Pairing of 53 active electrons in shells on a sphere's surface: quasi-spin bounds

Above three frozen levels, the model keeps four levels (l=3, l=4, l=5, l=6) at ε = 0, 4, 9, 15 (in model units), with room for 7, 9, 11, 13 time-reversed pairs. Of the 53 electrons, one in l=4 stays unpaired (seniority 1), and its fixed energy 4 is left out. With p_j pairs in level j, and S₊ = Σ S_j₊ creating a pair in any state,
H = 8 p₂ + 18 p₃ + 30 p₄ − G S₊S₋, G = 0.6.
Bound the lowest energy E in this sector.

Bounds are rounded outwards (lower ones down, upper ones up), and the terms that go into them to the safe side. Gaps come from the printed numbers, unless stated otherwise.

Blocking leaves Ω = 7, 8, 11, 13 places for 26 pairs. The levels are quasi-spins 7/2, 4, 11/2, 13/2, with S_j₊S_j₋ = p_j(Ω_j − p_j + 1). The Fermi sea p = (7, 8, 11, 0) gives E ≤ 262 − 0.6·(7·1 + 8·1 + 11·1) = 246.4. The total quasi-spin is ≤ 39/2, so its Casimir gives S₊S₋ ≤ 26·14 = 364 and E ≥ 262 − 0.6·364 = 43.6. The state φ that attains 364 fills each level to 2/3, and has energy (2/3)·652 − 218.4 ≤ 216.3.

Schur complement. The state φ draws 26 of 39 places without replacement, so its energy variance is (26·13/38)·[15776/39 − (652/39)²] ≤ 1112.05. Orthogonal to φ the quasi-spin is ≤ 37/2, so S₊S₋ ≤ 25·13 and H ≥ 262 − 0.6·325 = 67. With φ's energy rounded down, the lower root of (216.26 − E)(67 − E) = 1112.05 gives E ≥ 59.8.

Cauchy–Schwarz. Here the hole ordering S₊S₋ = S₋S₊ + 13 does better. With weights w = 0.15, 0.18, 0.29, 0.38 of sum 1, S₋S₊ ≤ Σ S_j₋S_j₊/w_j, so H ≥ Σ f_j(p_j) − 7.8 with convex f_j:
f₁ = −(0.6/0.15)(p + 1)(7 − p), increments −20.0, −12.0, −4.0, 4.0, 12.0, 20.0, 28.0
f₂ = 8 p − (0.6/0.18)(p + 1)(8 − p), increments −12.0, −5.3, 1.3, 8.0, 14.7, 21.3, 28.0, 34.7
f₃ = 18 p − (0.6/0.29)(p + 1)(11 − p), increments −0.6, 3.5, 7.7, 11.8, …, 40.8
f₄ = 30 p − (0.6/0.38)(p + 1)(13 − p), increments 12.6, 15.8, 18.9, 22.1, …, 50.5
The 26 smallest increments end at 28.0 (next: 28.3) and give p = (7, 7, 7, 5), so E ≥ 0 + 29.33 + 59.79 + 74.21 − 7.8 ≥ 155.5.

Barta. No off-diagonal element of H is positive, so E is at least the least local energy Hψ/ψ of any ψ > 0. With the amplitude Π x_j^p_j on each placement of the 26 pairs, Hψ/ψ = Σ 2ε_j p_j − G[26 + (Σ p_j/x_j)(Σ (Ω_j − p_j) x_j)]. For x = 1, 0.82, 0.6, 0.33, the five lowest of the 465 fillings p and the highest are
(7, 8, 11, 0): 262 − 0.6·(26 + 35.09·4.29) ≥ 156.0
(7, 6, 0, 13): 438 − 0.6·(26 + 53.72·8.24) ≥ 156.8
(7, 5, 1, 13): 448 − 0.6·(26 + 54.16·8.46) ≥ 157.4
(6, 7, 0, 13): 446 − 0.6·(26 + 53.931·8.42) ≥ 157.9
(7, 4, 2, 13): 458 − 0.6·(26 + 54.606·8.68) ≥ 158.0
(0, 8, 11, 7): 472 − 0.6·(26 + 49.31·8.98) ≥ 190.7
So E ≥ 156.0.

Two-level pieces. Write H as a sum of three pieces, each with one step of the spectrum and a share of G, so that E is at least the sum of their minima. With q pairs above level k, a piece is tridiagonal in q, for two quasi-spins that Perron–Frobenius makes maximal.
k | piece | quasi-spins | q | lowest ≥
1 | 8 q − 0.042 S₊S₋ | 7/2, 16 | 19 to 26 | 140.13
2 | 10 q − 0.216 S₊S₋ | 15/2, 12 | 11 to 24 | 60.25
3 | 12 q − 0.342 S₊S₋ | 13, 13/2 | 0 to 13 | −43.55
Piece 1 has diagonal (140.534, 148.576, 156.786, 165.164, 173.71, 182.424, 191.306, 200.356) and off-diagonal −0.042·(√1820, √3024, √3630, √3680, √3240, √2400, √1274). Shifted by −140.13, its pivots are 0.404, 0.499, 5.97, 24.0, 33.3, 42.1, 51.1, 60 > 0.
Summing all three, E ≥ 156.8.

The projected BCS state (S₁₊ + 0.77 S₂₊ + 0.51 S₃₊ + 0.28 S₄₊)²⁶|blocked⟩/26! has a squared norm of about 0.000356, the t²⁶ coefficient of (1 + t)⁷ (1 + 0.5929 t)⁸ (1 + 0.2601 t)¹¹ (1 + 0.0784 t)¹³. It has ⟨p⟩ ≈ 6.31, 6.75, 7.70, 5.23 and, from unrounded values, Σ 2ε_j⟨p_j⟩ ≤ 349.5896 and ⟨S₊S₋⟩ ≥ 296.5564, so E ≤ 349.5896 − 0.6·296.5564 ≤ 171.656. Barta's least and greatest local energies Hψ/ψ for a converged ψ > 0 (465 components, 30 ms) give 171.612 ≤ E ≤ 171.613, with ⟨p⟩ ≈ 6.32, 6.76, 7.69, 5.24. That upper bound is a gain of 74.787 on the sea, of which this projected state misses 0.057%.

The column G = 0.6 gives the gap from each lower bound above to 171.613, as a share of that gain. The other two use their own gains, and retuned, unrounded bounds.
method | G = 0.15 | G = 0.6 | G = 2.4 | time
Casimir | 7105% | 171% | 25% | <1 ms
Schur | 7185% | 150% | 12% | <1 ms
Cauchy–Schwarz | 1.4% | 22% | 13% | 50 ms
Barta | 773% | 21% | 0.75% | 30 ms
two-level pieces | 94% | 20% | 0.83% | 30 ms